Free energy of a spin-1 Heisenberg cluster of seven sites

Quantum spins a, b, c, d, e, f, g of size 1 have H = ΣJ S·S′ = a·c + a·d + a·e + a·f + a·g + b·c + b·d + c·e + d·e + f·g. With ħ and Boltzmann's constant 1, bound F = −T ln Z at T = 2.

Bounds are rounded outwards (lower ones down, upper ones up), and the gaps between them come from the printed numbers.

There are 3⁷ = 2187 states. With X = S(S + 1) = 2, the means mₙ of Hⁿ over them are m₁ = 0, m₂ = ΣJ²XX′/3 = (10×2²)/3 = 40/3 and, with three triangles, ace, ade and afg, m₃ = (2/3)ΣΠ(JX) − ΣJ³XX′/6 = (2/3)(3×8) − 40/6 = 28/3. Exact integer traces give the next ones as 4448/9, 24500/27, 82952/3, 6835108/81.

Adding angular momenta, c·(a + e) ≥ −3, (a·d + a·e + d·e) ≥ −3, (a·f + a·g + f·g) ≥ −3 and b·(c + d) ≥ −3, so H ≥ −12. Parallel spins give the ceiling 10.

Z/2187 is the mean over the spectrum of φ(x) = exp(−(1/2)x), whose derivatives alternate in sign. A Gauss, Radau or Lobatto rule replaces the spectrum by a few weighted nodes with the same first K moments. It fixes none, one or both of those two ends as nodes, and the others are the roots of an orthogonal polynomial. By Hermite's remainder it overestimates Z if it has a node at −12, and otherwise underestimates it.
K = 2: Radau gives (5/59) φ(−12) + (54/59) φ(10/9) ≈ 34.189 + 0.525, so F ≥ −22.475.
   Radau gives (15/17) φ(−4/3) + (2/17) φ(10) ≈ 1.7186 + 0.0008, so F ≤ −16.464.
K = 3: Lobatto gives 0.038813 φ(−12) + 0.88475 φ(−27/80) + 0.076435 φ(10) ≈ 15.66 + 1.05 + 0.0005, so F ≥ −21.013.
   Gauss, from the roots of 30x² − 21x − 400, gives 0.5477 φ(−3.318) + 0.4523 φ(4.018) ≈ 2.878 + 0.061, so F ≤ −17.536.
K = 4: Radau, from the roots of 3129x² − 8466x − 34747, gives 0.0134765 φ(−12) + 0.65632 φ(−2.2437) + 0.33020 φ(4.9494) ≈ 5.4368 + 2.0152 + 0.0278, so F ≥ −19.405.
   Radau, from the roots of 3585x² + 7950x − 33854, gives 0.37172 φ(−4.3757) + 0.5938 φ(2.158) + 0.03451 φ(10) ≈ 3.314 + 0.202 + 0.0002, so F ≤ −17.895.
K = 5: Lobatto, from the roots of 580479x² + 220834x − 5841517, gives 0.0064279 φ(−12) + 0.48361 φ(−3.368) + 0.48395 φ(2.988) + 0.026013 φ(10) ≈ 2.593 + 2.605 + 0.109 + 0.0002, so F ≥ −18.719.
   Gauss, from the roots of x³ − 1.410x² − 36.08x + 9.468, gives 0.21636 φ(−5.484) + 0.62948 φ(0.2603) + 0.15416 φ(6.634) ≈ 3.357 + 0.553 + 0.006, so F ≤ −18.110.
K = 6: Radau, from the roots of x³ − 4.0110x² − 29.043x + 38.350, gives 0.0030208 φ(−12) + 0.32054 φ(−4.4506) + 0.5678 φ(1.184) + 0.1086 φ(7.278) ≈ 1.2187 + 2.9670 + 0.3141 + 0.0029, so F ≥ −18.390.
   Radau, from the roots of x³ + 2.95891x² − 26.3910x − 31.7895, gives 0.12882 φ(−6.3334) + 0.56888 φ(−1.1174) + 0.2853 φ(4.492) + 0.01699 φ(10) ≈ 3.057 + 0.995 + 0.030 + 0.0001, so F ≤ −18.193.

Twenty traces took 4 s. Gaps are relative to −T ln 2187 − F, which is 2.86 at the last row's midpoint, and some odd K are skipped.
K | F ≥ | F ≤ | gap
6 | −18.390 | −18.193 | 6.9%
7 | −18.280 | −18.223 | 2.0%
8 | −18.249 | −18.233 | 0.56%
9 | −18.2398 | −18.2363 | 0.12%
10 | −18.23789 | −18.23713 | 0.027%
12 | −18.237330 | −18.237302 | 0.00098%
14 | −18.23730992 | −18.23730920 | 2.5×10⁻⁵%
For the lower bound at K = 6, the bond-by-bond floor −20 gives −19.142, and the floor −9.61 from a certified diagonalization gives −18.305.

The susceptibility has χT = tr M²e^(−H/T)/Z, with M = ΣSᶻ. The same rules bound that trace, on the spectrum weighted by M², and it is divided by the opposite bound on Z. The mean of M² over all states is ΣX/3 = 14/3, that of M²H is (2/9)ΣJXX′ = 80/9, and higher powers of H give 2264/27, 3800/9, 36104/9, 760120/27. With K = 12:
T | F ≥ | F ≤ | χT ≥ | χT ≤
8 | −62.329 | −62.328 | 3.714 | 3.715
4 | −32.315 | −32.314 | 3.025 | 3.026
2 | −18.238 | −18.237 | 2.138 | 2.139
1 | −12.45 | −12.42 | 1.25 | 1.30
1/2 | −11.03 | −10.37 | 0.17 | 4.59